Testing a local energy checked on a grid for a well with an algebraic tail in three dimensions

(a) A particle in three dimensions has H = −∇² + V with V = −20/(1 + r²) (ħ²/2m = 1). E₀ is its lowest energy. The ground state has no node, so work among radial states. Here ∇²ψ = ψ″ + 2ψ′/r, with weight r². Put y = 1/(1 + r²) ∈ (0, 1], so that y′ = −2ry², r² = 1/y − 1 and V = −20y. Let C be the least value of Hξ/ξ at y = 1/3, 2/3 and 1, where ξ > 0 has −ξ′/ξ = r(6y − 2y²). Prove or refute the claim E₀ ≥ C.
(b) A particle in three dimensions has H = −∇² + V with V = −20/(1 + r²) (ħ²/2m = 1). E₀ is its lowest energy with angular momentum ℓ = 2. Writing ψ = r²Yf(r), with Y a spherical harmonic, makes f a radial function in 7 dimensions, with ∇²f = f″ + 6f′/r and weight r⁶. Put y = 1/(1 + r²) ∈ (0, 1], so that y′ = −2ry², r² = 1/y − 1 and V = −20y. Let C be the least value of Hξ/ξ at y = 1/3, 2/3 and 1, where ξ > 0 stands for f and has −ξ′/ξ = r(6y − 3y²). Prove or refute the claim E₀ ≥ C.

Bounds are rounded outwards (lower ones down, upper ones up), and in the proof C is rounded towards E₀. Gaps and percentages come from the rounded numbers as printed.

(a) The local energy is −20y + (6y + 14y² − 8y³) − (36y − 60y² + 28y³ − 4y⁴) = −50y + 74y² − 36y³ + 4y⁴, with the values
  y = 1/3: −50/3 + 74/9 − 4/3 + 4/81 = −788/81
  y = 2/3: −100/3 + 296/9 − 32/3 + 64/81 = −836/81
  y = 1: −50 + 74 − 36 + 4 = −8
so C = −836/81 < −10.320. But at y = 1/2 it is −25 + 37/2 − 9/2 + 1/4 = −43/4, which is lower, so Barta's inequality with ξ does not give C.

For real W(r), integrating ‖ψ′ + Wψ‖² by parts gives H = A†A + U, with A = d/dr + W and U = V + div W − W², where div W = W′ + 2W/r. As A†A ≥ 0, E₀ ≥ inf U, and a number lies under U if the difference can be written with no negative term. With W = r(ay + by²), U = (−a² + a − 20)y + (a² − 2ab + 2a − b)y² + (2ab − b² + 4b)y³ + b²y⁴, and inf U is largest near a = 5.57 and b = −2.26. For W = r(17y/3 − 7y²/3),
  div W = 17y/3 + 41y²/3 − 28y³/3 and W² = 289y/9 − 527y²/9 + 287y³/9 − 49y⁴/9
  U = −418y/9 + 650y²/9 − 371y³/9 + 49y⁴/9
  U + 81/8 = (y − 7/12)²[(1 − y)(1589/54 − 49y/9) + 113/432] + 53/2304 + 55y/972 ≥ 0
so E₀ ≥ −81/8 = −10.125. That exceeds C, so the claim is true here.

Upper bound. The mean energy of any trial state is at least E₀. The state ψ = y^a has ⟨yⁿ⁺¹⟩/⟨yⁿ⟩ = (4a + 2n − 3)/(2(2a + n)), and kinetic energy 3a(4a − 3)/(2(2a + 1)). So ⟨H⟩ = 3a(4a − 3)/(2(2a + 1)) − 5(4a − 3)/a, which has a minimum near a = 2.33, and a = 5/2 gives E₀ ≤ 35/8 − 14 = −77/8 = −9.625.

A more flexible state does better. Take ψ = (1 − 2y/3)φ with φ = y³, so that ψ′/φ = r(16y²/3 − 6y). Averaging over the normalized φ², ⟨yⁿ⁺¹⟩/⟨yⁿ⟩ = (2n + 9)/(2(n + 6)), so ⟨y⟩ = 3/4, ⟨y²⟩ = 33/56, ⟨y³⟩ = 429/896 and ⟨y⁴⟩ = 715/1792. Then
  norm = ⟨1 − 4y/3 + 4y²/9⟩ = 1 − 1 + 11/42 = 11/42
  kinetic = ⟨36y − 100y² + 832y³/9 − 256y⁴/9⟩ = 27 − 825/14 + 1859/42 − 715/63 = 62/63
  potential = ⟨−20y + 80y²/3 − 80y³/9⟩ = −15 + 110/7 − 715/168 = −85/24
and E₀ ≤ (62/63 − 85/24)/(11/42) = −1289/132 < −9.765.

So −10.125 ≤ E₀ ≤ −9.765, a gap of 3.7% of the binding energy. Numerically (uncertified) E₀ ≈ −9.7883. On the same scale the lower bound misses it by 3.4%, and the upper bounds −9.625 and −9.765 by 1.7% and 0.24%. C ≈ −10.3210 lies below the numerical E₀ by 5.4% of that scale.

(b) The local energy is −20y + (30y + 3y² − 12y³) − (36y − 72y² + 45y³ − 9y⁴) = −26y + 75y² − 57y³ + 9y⁴, with the values
  y = 1/3: −26/3 + 25/3 − 19/9 + 1/9 = −7/3
  y = 2/3: −52/3 + 100/3 − 152/9 + 16/9 = 8/9
  y = 1: −26 + 75 − 57 + 9 = 1
so C = −7/3 < −2.333. But at y = 1/4 it is −13/2 + 75/16 − 57/64 + 9/256 = −683/256, which is lower, so Barta's inequality with ξ does not give C.

For real W(r), integrating ‖f′ + Wf‖² by parts gives H = A†A + U, with A = d/dr + W and U = V + div W − W², where div W = W′ + 6W/r. With W = r(ay + by² + ky³), U = (−a² + 5a − 20)y + (a² − 2ab + 2a + 3b)y² + (2ab − 2ak − b² + 4b + k)y³ + (2ak + b² − 2bk + 6k)y⁴ + (2bk − k²)y⁵ + k²y⁶, and inf U is largest near a = 6.38, b = −9.51 and k = 7.51. For W = r(6y − 8y² + 6y³),
  div W = 30y − 12y² − 26y³ + 36y⁴ and W² = 36y − 132y² + 232y³ − 232y⁴ + 132y⁵ − 36y⁶
  U = −26y + 120y² − 258y³ + 268y⁴ − 132y⁵ + 36y⁶
  U + 17/8 = (y − 1/4)²[(y − 1/2)²[36(y − 13/12)² + 5637/82] + (441/41)(y − 125/168)²] + 19/1024 + y/128 ≥ 0
so E₀ ≥ −17/8 = −2.125. That exceeds C, so the claim is true here.

Upper bound. The state f = y^a has ⟨yⁿ⁺¹⟩/⟨yⁿ⟩ = (4a + 2n − 7)/(2(2a + n)), and kinetic energy 7a(4a − 7)/(2(2a + 1)). So ⟨H⟩ = 7a(4a − 7)/(2(2a + 1)) − 5(4a − 7)/a, which has a minimum near a = 2.40, and a = 5/2 gives E₀ ≤ 35/8 − 6 = −13/8 = −1.625.

A more flexible state does better. Take f = (1 − y)φ with φ = y^(11/4), so that f′/φ = r(15y²/2 − 11y/2). Averaging over the normalized φ², ⟨yⁿ⁺¹⟩/⟨yⁿ⟩ = 2(n + 2)/(2n + 11), so ⟨y⟩ = 4/11, ⟨y²⟩ = 24/143, ⟨y³⟩ = 64/715 and ⟨y⁴⟩ = 128/2431. Then
  norm = ⟨1 − 2y + y²⟩ = 1 − 8/11 + 24/143 = 63/143
  kinetic = ⟨121y/4 − 451y²/4 + 555y³/4 − 225y⁴/4⟩ = 11 − 246/13 + 1776/143 − 7200/2431 = 287/187
  potential = ⟨−20y + 40y² − 20y³⟩ = −80/11 + 960/143 − 256/143 = −336/143
and E₀ ≤ (287/187 − 336/143)/(63/143) = −283/153 < −1.849.

So −2.125 ≤ E₀ ≤ −1.849, a gap of 14% of the binding energy. Numerically (uncertified) E₀ ≈ −1.9506. On the same scale the lower bound misses it by 8.9%, and the upper bounds −1.625 and −1.849 by 17% and 5.2%. C ≈ −2.3333 lies below the numerical E₀ by 20% of that scale.